Building a superpotential for a Coulomb-plus-square-root potential for bottom–charm mesons, one function at a time

In the continuum in three dimensions, H = −0.4∇² + V(r), in GeV and GeV⁻¹, for a reduced mass of 1.25, with V(r) = −0.35/r + 0.7√r. Bound the lowest level E with ℓ = 0 and with ℓ = 1 by factorizing H. Errors are relative to the kinetic energy.

Bounds are rounded outwards (lower ones down, upper ones up). Errors come from the printed numbers, unless stated otherwise.

For ℓ = 0 and any φ(r), let A = d/dr − 1/r + φ. On reduced radial functions H = 0.4A†A + L, where L = V + 0.4(φ′ + 2φ/r − φ²), so E ≥ inf L (Barta), as A†A ≥ 0. If the solution of Au = 0 has a finite norm and energy, it gives the upper bound ⟨L⟩. Maximizing inf L is a convex problem. Of 28 candidate terms, each step adds the one that does best and can be rounded and proved in interval arithmetic, with near ties going to the shorter formula. A few of the others, picked by rank, are compared with it, using unrounded and uncertified optima. The tables give each step's bounds, L at a few radii, and the time to round and prove the lower bound. Errors are measured from the middle of the node count's interval.

1. Alone, a constant leaves an error of 30%. Using 1/(5 + r) instead would make it 1.5 times as large, and using e^(−0.2r) instead would make it 1.7 times as large. With φ = 0.9, L = 0.37/r − 0.324 + 0.7√r ≥ 0.745, tightest at r ≈ 1.0. Here u = r exp(−0.9r).
2. Adding e^(−0.5r) removes 96% of the error. That gain would be 99.7% as large with r e^(−0.2r), 94% with r/√(4 + r²) and under 1% with 1/r. With φ = 1.42 − 0.941e^(−0.5r), L = 0.786/r − 0.80656 + 0.7√r − 0.7528e^(−0.5r)/r + 1.257176e^(−0.5r) − 0.3541924e^(−r) ≥ 0.8517, tightest at r ≈ 0.45 and 1.8. Here u = r exp(−1.42r − 1.882e^(−0.5r)).
3. Adding r/√(4 + r²) removes 52% of the error. That gain would be 60% as large with 1/(5 + r), 40% with r e^(−2r) and under 1% with 1/r. With φ = 2 − 1.527e^(−0.5r) − 0.498r/√(4 + r²), L = 1.25/r − 1.6 + 0.7√r − 0.5976/√(4 + r²) + 0.7968r/√(4 + r²) − 1.2216e^(−0.5r)/r + 2.7486e^(−0.5r) − 0.0992016r²/(4 + r²) − 0.6083568r e^(−0.5r)/√(4 + r²) + 0.1992r²/(4 + r²)^(3/2) − 0.9326916e^(−r) ≥ 0.8542, tightest at r ≈ 0.69 and 2.3.
4. Adding r e^(−0.04r²) removes 77% of the error. That gain would be 98% as large with r e^(−0.2r). With φ = 2.4 − 1.948e^(−0.5r) − 0.66r/√(4 + r²) − 0.0761r e^(−0.04r²), φ′ = 0.974e^(−0.5r) − 2.64/(4 + r²)^(3/2) + 0.003044(2r² − 25)e^(−0.04r²) and L ≥ 0.85596, tightest at r ≈ 1.0 and 2.3.
5. Adding r/(1 + r²) removes 53% of the error. That gain would be 96% as large with r e^(−r²). With φ = 2.53 − 2.077e^(−0.5r) − 0.673r/√(4 + r²) − 0.11437r e^(−0.04r²) − 0.01818r/(1 + r²), φ′ = 1.0385e^(−0.5r) − 2.692/(4 + r²)^(3/2) + 0.0045748(2r² − 25)e^(−0.04r²) + 0.01818(1 + r)(r − 1)/(1 + r²)² and L ≥ 0.85623, tightest at r ≈ 0.37, 1.0 and 2.3.

A validated node count gives 0.856471813 < E < 0.856471815, with a kinetic energy near 0.370.
step | lower | error | upper | error | L(0.2) | L(0.72) | L(1.4) | L(2.2) | L(4) | time
1 | 0.745 | 30% | 0.876 | 5.3% | 1.839 | 0.784 | 0.769 | 0.882 | 1.169 | 5 ms
2 | 0.8517 | 1.3% | 0.85666 | 0.051% | 0.8782 | 0.8543 | 0.8531 | 0.8543 | 0.9281 | 20 ms
3 | 0.8542 | 0.61% | 0.856502 | 0.0082% | 0.8869 | 0.8544 | 0.8558 | 0.8543 | 0.8878 | 50 ms
4 | 0.85596 | 0.14% | 0.8564746 | 0.00075% | 0.85739 | 0.85641 | 0.85619 | 0.85602 | 0.8671 | 0.1 s
5 | 0.85623 | 0.065% | 0.85647200 | 0.000050% | 0.85949 | 0.85635 | 0.85637 | 0.85625 | 0.85847 | 0.2 s

Refitting without one term multiplies the final unrounded error by 20 (a constant), 16 (e^(−0.5r)), 17 (r/√(4 + r²)), 4.4 (r e^(−0.04r²)) and 2.1 (r/(1 + r²)). At step 5 the dual optimum (uncertified), the lowest-energy distribution that these terms can't rule out, puts probabilities 0.0973, 0.5418, 0.3564 and 0.0045 at r ≈ 0.3442, 1.067, 2.296 and 5.885. Its ⟨r⟩ ≈ 1.46 and ⟨V⟩ ≈ 0.486 compare with the true 1.46 and 0.486.

For ℓ = 1, L = V + 0.4(φ′ + 4φ/r − φ²).

1. Alone, a constant leaves an error of 22%. Using 1/(10 + r) instead would make it 1.4 times as large, and using e^(−0.1r) instead would make it 1.5 times as large. With φ = 0.9, L = 1.09/r − 0.324 + 0.7√r ≥ 1.209, tightest at r ≈ 2.1. Here u = r² exp(−0.9r).
2. Adding 1/(5 + r) removes 98% of the error. That gain would be 99% as large with r e^(−0.1r). With φ = 2.26 − 9.91/(5 + r), L = 3.266/r − 2.04304 + 0.7√r − 15.856/(r(5 + r)) + 17.91728/(5 + r) − 35.31924/(5 + r)² ≥ 1.2851, tightest at r ≈ 1.1 and 3.0. Here u = r² (5 + r)^(9.91) exp(−2.26r).
3. Adding r e^(−0.04r²) removes 70% of the error. That gain would be 91% as large with r/(25 + r²). With φ = 2.37 − 10.44/(5 + r) − 0.01936r e^(−0.04r²), L = 3.442/r − 2.24676 + 0.7√r − 0.03872e^(−0.04r²) + 0.03670656r e^(−0.04r²) + 0.00061952r²e^(−0.04r²) − 16.704/(r(5 + r)) + 19.79424/(5 + r) − 0.00014992384r²e^(−0.08r²) − 0.16169472r e^(−0.04r²)/(5 + r) − 39.42144/(5 + r)² ≥ 1.28603, tightest at r ≈ 1.5 and 3.5.

A validated node count gives 1.28642605 < E < 1.28642606, with a kinetic energy near 0.355.
step | lower | error | upper | error | L(0.7) | L(1.6) | L(2.4) | L(3.5) | L(5) | time
1 | 1.209 | 22% | 1.305 | 5.2% | 1.819 | 1.243 | 1.215 | 1.297 | 1.459 | 5 ms
2 | 1.2851 | 0.37% | 1.286442 | 0.0045% | 1.2907 | 1.2861 | 1.2857 | 1.2858 | 1.2968 | 30 ms
3 | 1.28603 | 0.11% | 1.2864281 | 0.00058% | 1.2969 | 1.28604 | 1.28616 | 1.28603 | 1.28674 | 60 ms

At step 3 the dual optimum (uncertified), the lowest-energy distribution that these terms can't rule out, puts probabilities 0.53 and 0.47 at r ≈ 1.6 and 3.6. Its ⟨r⟩ ≈ 2.54 and ⟨V⟩ ≈ 0.932 compare with the true 2.53 and 0.932.

These factorizations alone put the excitation energy between 0.42955 and 0.43020.